Certified correlations of a spin-(1, 2, ½, ½, ½) Heisenberg strip with five sites, one triangle and two pendant spins per cell

Each cell n ∈ ℤ has spins aₙ, bₙ, cₙ, dₙ and fₙ of lengths 1, 2, ½, ½ and ½ (ħ = 1), and

H = Σₙ [aₙ·cₙ + cₙ·dₙ + aₙ·dₙ + bₙ·cₙ + cₙ·fₙ + dₙ·aₙ₊₁].

Bound the mean of O = cₙ·fₙ, averaged over n, in every ground state, and then other correlations.

Bounds, including those on probabilities, are rounded outwards (lower ones down, upper ones up). Widths and probabilities come from the printed bounds.

The spectrum of O runs from −0.75 to 0.25. A matrix-product state of bond dimension χ = 48 has energy at most U = −3.4702 per cell. A ground state of H is a trial state for H + tΣₙO, so if that operator's energy is at least L(t), then t⟨O⟩ ≥ L(t) − U.

For t = 1, that operator is the sum of the translates of

K = a₁·c₁ + c₁·d₁ + a₁·d₁ + b₁·c₁ + 2 c₁·f₁ + d₁·a₂.

The lowest sectors of K begin at −3.652 for total spin 3/2, −3.847 for 5/2 and −3.972 for 7/2. So ⟨O⟩ ≥ (−3.972 + 3.4702)/1 ≥ −0.502.

For t = −1, take

K = a₁·c₁ + c₁·d₁ + a₁·d₁ + b₁·c₁ + d₁·a₂.

The cluster also holds f₁, which this operator leaves free but the sectors count. The lowest sectors of K begin at −3.181 for total spin 3/2, −3.3184 for 5/2 and −3.3184 for 7/2. So ⟨O⟩ ≤ (−3.319 + 3.4702)/(−1) ≤ −0.151.

Averaged over translations, any state's density matrix on the consecutive sites c₁, d₁, f₁, a₂, b₂, c₂, d₂, f₂, a₃ (written c₁…a₃) has equal marginals on its first and last four spins. Minimizing the energy over all such matrices, at round values of t picked with hindsight from the optimization below, gives:

t | L(t) | ⟨O⟩
−2 | −3.536 | ≤ 0.033
−1 | −3.294 | ≤ −0.176
−0.5 | −3.390 | ≤ −0.160
0.5 | −3.719 | ≥ −0.498
1 | −3.940 | ≥ −0.470
2 | −4.466 | ≥ −0.498

With t optimized for each side, and shown rounded, the interval closes as follows. Each row rests on separate certificates, which are not printed. Widths are fractions of the operator's spectral range.

best cluster tried of each length, by L(0) | L(0) | best t (lower, upper) | ⟨O⟩ | width | time
a₁…a₂ | −3.570 | 1.2327, −0.987 | −0.498 to −0.151 | 35% | 0.6 s
a₁…b₂ | −3.564 | 1.22, −1.0 | −0.495 to −0.157 | 34% | 1 s
d₁…a₃ | −3.536 | 1.02, −0.81 | −0.478 to −0.181 | 30% | 0.4 s
c₁…a₃ | −3.534 | 0.96, −0.815 | −0.470 to −0.182 | 29% | 2 s

Without any U, c₁…a₃ allows −0.75 to 0.25; with U = −2.49999 (χ = 1), −0.744 to 0.25; with U = −3.217 (χ = 2), −0.616 to 0.077; with U = −3.458 (χ = 4), −0.482 to −0.167.

The same method bounds other means. The last two columns, from the density matrix that gives L(0) and from the trial state, are uncertified.

operator | spectral range | proved on c₁…a₃ | width | at L(0) | trial state
aₙ·cₙ | 1.5 | −0.680 to −0.291 | 26% | −0.500 | −0.487
cₙ·dₙ | 1 | −0.023 to 0.199 | 22% | 0.107 | 0.118
aₙ·dₙ | 1.5 | −0.879 to −0.448 | 29% | −0.698 | −0.674
bₙ·cₙ | 2.5 | −1.464 to −1.118 | 14% | −1.334 | −1.338
cₙ·fₙ | 1 | −0.470 to −0.182 | 29% | −0.331 | −0.334
dₙ·aₙ₊₁ | 1.5 | −0.922 to −0.567 | 24% | −0.777 | −0.755
aₙ·bₙ | 5 | 0.986 to 1.889 | 18% | 1.647 | 1.605
(aₙ·bₙ)² | 8 | 3.181 to 4.207 | 13% | 3.712 | 3.710
dₙ·fₙ | 1 | −0.282 to 0.050 | 33% | −0.114 | −0.131

These averages over n have consequences. The spins aₙ and cₙ add up to ½ with mean probability 52.7 to 78.7%. The spins aₙ and dₙ add up to ½ with mean probability 63.2 to 92.0%. The spins bₙ and cₙ are entangled for at least some n, as −1.118 < −1, the limit for separable states. The spins dₙ and aₙ₊₁ are entangled for at least some n, as −0.567 < −0.5. The signs of ⟨cₙ·dₙ⟩ and ⟨dₙ·fₙ⟩ stay open.